A wire network of five cells at flux 1/4 per square

· · 1 2
3 4 1 1
5 5 · ·

Equal digits mark the unit squares of one cell, and thin wires follow the cells' outlines. With f = 1/4 flux quanta per square, bound the lowest eigenvalue λ of (−i d/ds − a)², where a is the vector potential along a wire and junctions are Kirchhoff. In a superconductor, λ sets the Little–Parks shift of Tc.

Bounds are rounded outwards (lower ones down, upper ones up). Percentages come from the printed bounds.

From the picture's lower left corner, the junctions are at A(3, 3), B(1, 2), C(2, 2), D(4, 2), E(0, 1), F(1, 1), G(2, 1). A ring of length P whose flux is δ from an integer costs at least (2πδ/P)². Share out each wire's kinetic energy among rings:

cells enclosed | wires | P | flux | level | share | share×level ≥
1 | AC AD′ CG DG | 8 | 3/4 | π²/256 | 1/2 | 0.0192
2 | AD AD′ | 4 | 1/4 | π²/64 | 1/4 | 0.0385
3 | BE BF EF | 4 | 1/4 | π²/64 | 1/4 | 0.0385
4 | BC BF CG FG | 4 | 1/4 | π²/64 | 1/4 | 0.0385
5 | EF EG FG | 6 | 1/2 | π²/36 | 1/4 | 0.0685
1, 2, 3, 4 | AC AD BC BE DG EF FG | 12 | 3/2 | π²/144 | 1/2 | 0.0342

No wire's shares may exceed 1 in all, and each wire collects share×level from every ring through it. The phase θ is for later.

wire | cells beside it | ℓ | θ = 2πf∫x dy | share used | cost per probability
AC | 1 | 2 | −π | 1 | 0.0192 + 0.0342 = 0.0534
AD | 2 | 2 | −2π | 3/4 | 0.0385 + 0.0342 = 0.0727
AD′ | 1, 2 | 2 | −3π/2 | 3/4 | 0.0192 + 0.0385 = 0.0577
BC | 4 | 1 | 0 | 3/4 | 0.0385 + 0.0342 = 0.0727
BE | 3 | 2 | 0 | 3/4 | 0.0385 + 0.0342 = 0.0727
BF | 3, 4 | 1 | −π/2 | 1/2 | 0.0385 + 0.0385 = 0.0770
CG | 1, 4 | 1 | −π | 3/4 | 0.0192 + 0.0385 = 0.0577
DG | 1 | 3 | −2π | 1 | 0.0192 + 0.0342 = 0.0534
EF | 3, 5 | 1 | 0 | 1 | 0.0385 + 0.0685 + 0.0342 = 0.1412
EG | 5 | 4 | π | 1/4 | 0.0685
FG | 4, 5 | 1 | 0 | 1 | 0.0385 + 0.0685 + 0.0342 = 0.1412

The cheapest wire bounds the whole, so λ ≥ 0.0534, set by AC and DG. From above, London's trial state has constant modulus. If its phase winds (1, 0, 0, 0, 1) times around the cells, its loop currents 2πj obey Kirchhoff's equations, with lengths as resistances and winding − flux as the source:

8j₁ − 2j₂ − j₄ = 1 − 3/4
−2j₁ + 4j₂ = −1/4
4j₃ − j₄ − j₅ = −1/4
−j₁ − j₃ + 4j₄ − j₅ = −1/4
−j₃ − j₄ + 6j₅ = 1 − 1/2

Thus j ≈ (0.00931, −0.05784, −0.06169, −0.05982, 0.06308), and Σj×(right side) ≈ 0.07871. Times 4π², over the total length 20, this gives λ ≤ 0.1554. The windings (1, 0, 0, 0, 0) give the next-lowest value, 0.2776.

Solving on each wire gives an exact count. The levels below k² number Σ⌊kℓ/π⌋ plus the negative pivots of the Hermitian matrix with diagonal Σ cot kℓ and off-diagonals −Σexp(iθ)/sin kℓ.

Here every kℓ is below π, so only the pivots count.

k | pivots, A to G | count
0.3601 | 3.42, 6.45, 4.53, 1.27, 3.46, 3.77, 0.0034 | 0
0.3602 | 3.42, 6.45, 4.53, 1.27, 3.46, 3.77, −0.0013 | 1

The count gives 0.129672 ≤ λ ≤ 0.129745. The rings reach 41% of that upper bound, and London's exceeds it by 20%.

The three methods at this and other fields:

flux f | rings' bound, best shares | λ | London's bound | windings
1/16 | 0.0212 | 0.0355 to 0.0356 | 0.0358 | (0, 0, 0, 0, 0)
1/8 | 0.0657 | 0.132 to 0.133 | 0.143 | (0, 0, 0, 0, 0)
3/16 | 0.0713 | 0.131 to 0.132 | 0.175 | (1, 0, 0, 0, 0)
1/4 | 0.0570 | 0.129672 to 0.129745 | 0.156 | (1, 0, 0, 0, 1)
3/8 | 0.107 | 0.212 to 0.213 | 0.311 | (1, 0, 0, 0, 1)
1/2 | 0.117 | 0.179 to 0.180 | 0.328 | (2, 0, 1, 0, 1)